Sums of squares for a spin-½ chain with XX, XZ and Z terms

Each site n ∈ ℤ has a spin ½, with Pauli matrices Xₙ, Yₙ, Zₙ, and

H = Σₙ [XₙXₙ₊₁ + 0.5 XₙZₙ₊₁ + 0.75 Zₙ].

Bound the ground-state energy per site, e, by writing H as a constant plus squares.

Bounds are rounded outwards (lower ones down, upper ones up). Gaps come from the printed numbers.

Term by term, e ≥ −2.25. Anticommuting terms do better: (X₁X₂ + 0.5X₁Z₂ + 0.75Z₁)² = 1.8125, so e ≥ −√1.8125 ≥ −1.347.

A square A†A has a nonnegative mean, and a Pauli string's lies in [−1, 1]. Write ≃ for equality once summed over translates.
A = 7 − 3X₂ + 8iY₂ + 2Z₂ + 7X₁Z₂ + 3X₂X₃ + 4X₂Z₃ has A†A = 200 + 28X₁ − 10X₂ + 76Z₂ − 18X₃ − 24Z₃ + 112X₁X₂ + 98X₁Z₂ + 42X₂X₃ + 56X₂Z₃ − 48Z₂X₃ − 64Z₂Z₃ ≃ 200 + 52Z₁ + 154X₁X₂ + 154X₁Z₂ − 48Z₁X₂ − 64Z₁Z₂.
B = 1 + 11X₁ − 4iY₁ + 2Z₁ + 9X₂ + 2Z₂ − X₁X₂ + 4X₁Z₂ has B†B = 244 + 4X₁ + 92Z₁ − 4X₂ + 92Z₂ + 196X₁X₂ + 52X₁Z₂ + 28Z₁X₂ + 40Z₁Z₂ ≃ 244 + 184Z₁ + 196X₁X₂ + 52X₁Z₂ + 28Z₁X₂ + 40Z₁Z₂.
The summand of H is then ≃ 0.00207 A†A + 0.00347 B†B − 1.26068 + 0.00388 Z₁ + 0.0011 X₁X₂ + 0.00078 X₁Z₂ + 0.0022 Z₁X₂ − 0.00632 Z₁Z₂, so e ≥ −1.27496, after subtracting the sizes of the leftover strings.

Matrix-product states of bond dimension χ give e ≤ −1.2075 (χ = 2 to 32). From its unrounded means, the best has ⟨A†A⟩ = 17.9 and ⟨B†B⟩ = 5.87. With their weights these contribute 0.0371 + 0.0204 = 0.0575 to its excess of about 0.0675 over −1.27496, and the leftover strings the rest. The best product state found has −1.1930, which puts the correlation energy at about 0.0145. Gaps to −1.2075 below are fractions of that.

A semidefinite program finds the best squares built from all strings, of limited length, in a window of sites, with leftover terms of H bounded by their size:

most factors | most sites spanned | window | strings | e ≥ | gap | time
1 | 1 | 4 | 13 | −1.290 | 569% | 0.02 s
1 | 1 | 12 | 37 | −1.278 | 486% | 0.03 s
2 | 2 | 4 | 40 | −1.228 | 141% | 0.03 s
2 | 2 | 10 | 112 | −1.21271 | 36% | 0.4 s
2 | 3 | 6 | 100 | −1.2135 | 41% | 0.3 s
3 | 3 | 4 | 112 | −1.228 | 141% | 0.2 s
3 | 3 | 6 | 208 | −1.2132 | 39% | 2 s
2 | 3 | 10 | 184 | −1.2104 | 20% | 3 s

So −1.2104 ≤ e ≤ −1.2075. The lower bound comes from the row (2, 3, 10), by a separate certificate that is not printed. The row (2, 2, 10) falls from −1.21271 to −1.2143 when the squares may not use XₙXₙ₊₁ anywhere, −1.2142 without XₙZₙ₊₁, −1.2141 without Xₙ, −1.2140 without YₙXₙ₊₁, −1.2139 without Zₙ, −1.2138 without XₙYₙ₊₁, −1.2137 without the identity and −1.2136 without Yₙ. Other strings, which it uses no more than these, were not tested.

uncertified mean | best row's optimum | trial state
XₙXₙ₊₁ | −0.776 | −0.785
XₙZₙ₊₁ | −0.237 | −0.235
Zₙ | −0.421 | −0.406
ZₙXₙ₊₁ | −0.206 | −0.199
ZₙZₙ₊₁ | 0.242 | 0.209